Two strictly correlated electrons in a dot of 13 squares

In the continuous plane, the density ρ is constant on unit squares, listed with their lowest corners: A (0,0) 0.05, B (1,0) 0.15, C (2,0) 0.1, D (0,1) 0.15, E (1,1) 0.3, F (2,1) 0.25, G (3,1) 0.1, H (0,2) 0.15, J (1,2) 0.25, K (2,2) 0.25, L (3,2) 0.1, M (0,3) 0.05, P (2,3) 0.1. Pairs at distance d repel with w = 1/d. V is the least mean repulsion of any plan, a joint distribution of the 2 positions with density ρ.

Bounds on V are rounded outwards (lower ones down, upper ones up). Gaps come from the printed numbers.

With ∫rρ = (3.7, 3.75) and ∫r²ρ ≈ 17.233, the mean d² of a pair is at most about 2(17.233 − 27.753/2) = 6.713, which would need a fixed centre of mass. As w is falling and convex in d², V ≥ 0.385.

A plan on cell centres becomes a continuous one, with the same distances, when all particles slide together across their cells. This one gives V ≤ 0.462:
probability | cells | d² | repulsion, rounded
0.05 | AK | 8 | 0.354
0.1 | BJ | 4 | 0.500
0.05 | BK | 5 | 0.447
0.1 | CJ | 5 | 0.447
0.05 | DF | 4 | 0.500
0.1 | DK | 5 | 0.447
0.05 | EG | 4 | 0.500
0.05 | EK | 2 | 0.707
0.1 | EL | 5 | 0.447
0.1 | EP | 5 | 0.447
0.15 | FH | 5 | 0.447
0.05 | FM | 8 | 0.354
0.05 | GJ | 5 | 0.447

For a lower bound, take any plan and round each coordinate up or down at random, independently and without bias, to a mesh of spacing h. That adds a variance of h²/6 on average, so if w″ ≤ κ the repulsion rises by at most κh²/6 for each pair and axis, or κh²/3 in all. Lowering 1/d to (3c² − d²)/(2c³) for d < c makes κ = 2/c³. Whatever the plan, each cell's weight goes equally to its corners, giving node occupations m. So for any potential u on the nodes, the rounded plan costs at least the mesh bound, Σmu + min(repulsion − Σu), minimized over all their configurations. For h = 1 and c = 2.5, with an optimal u rounded:
y = 0, x = 0, 1, 2, 3: m = 0.0125, 0.05, 0.0625, 0.025; u = 0.036, 0.086, 0.104, 0.069
y = 1, x = 0, 1, 2, 3, 4: m = 0.05, 0.1625, 0.2, 0.1125, 0.025; u = 0.093, 0.21, 0.242, 0.156, 0.032
y = 2, x = 0, 1, 2, 3, 4: m = 0.075, 0.2125, 0.2625, 0.175, 0.05; u = 0.11, 0.249, 0.282, 0.188, 0.049
y = 3, x = 0, 1, 2, 3, 4: m = 0.05, 0.1125, 0.15, 0.1125, 0.025; u = 0.076, 0.163, 0.195, 0.108, 0.032
y = 4, x = 0, 1, 2, 3: m = 0.0125, 0.0125, 0.025, 0.025; u = 0, 0.039, 0.056, 0.032
Rounded down, Σmu is 0.3560 and the minimum is 0.0343, with particles at (2, 0) and (2, 3).

Finer meshes, with upper bounds from sliding plans across cells of side h (the best of which stands for V in gap/V), give
h | nodes | c | mesh bound | κh²/3, rounded up | V ≥ | V ≤ | gap/V | time
1 | 23 | 2.5 | 0.390 | 0.043 | 0.347 | 0.462 | 27% | 0.02 s
1/2 | 71 | 2.3 | 0.412 | 0.014 | 0.398 | 0.436 | 8.9% | 0.03 s
1/3 | 145 | 2.3 | 0.4150 | 0.0061 | 0.4089 | 0.4299 | 4.9% | 0.06 s
1/4 | 245 | 2.3 | 0.4158 | 0.0035 | 0.4123 | 0.4277 | 3.6% | 0.1 s
1/6 | 523 | 2.2 | 0.4196 | 0.0018 | 0.4178 | 0.4262 | 2.0% | 0.6 s
1/8 | 905 | 2.2 | 0.4198 | 0.0010 | 0.4188 | 0.4257 | 1.6% | 1 s

Averages over the finest plan (uncertified):
one electron in | its partner's position | distance
A, around (0.5, 0.5) | (2.2, 2.2) | 2.4
B, around (1.5, 0.5) | (2.1, 2.7) | 2.3
C, around (2.5, 0.5) | (1.5, 2.5) | 2.3
D, around (0.5, 1.5) | (2.7, 2.1) | 2.4
E, around (1.5, 1.5) | (2.8, 2.8) | 2.4
F, around (2.5, 1.5) | (0.5, 2.5) | 2.3
G, around (3.5, 1.5) | (1.2, 2.0) | 2.4
H, around (0.5, 2.5) | (2.6, 1.5) | 2.4
J, around (1.5, 2.5) | (2.4, 0.7) | 2.3
K, around (2.5, 2.5) | (0.9, 1.0) | 2.3
L, around (3.5, 2.5) | (1.3, 1.6) | 2.4
M, around (0.5, 3.5) | (2.0, 1.5) | 2.5
P, around (2.5, 3.5) | (1.7, 1.3) | 2.4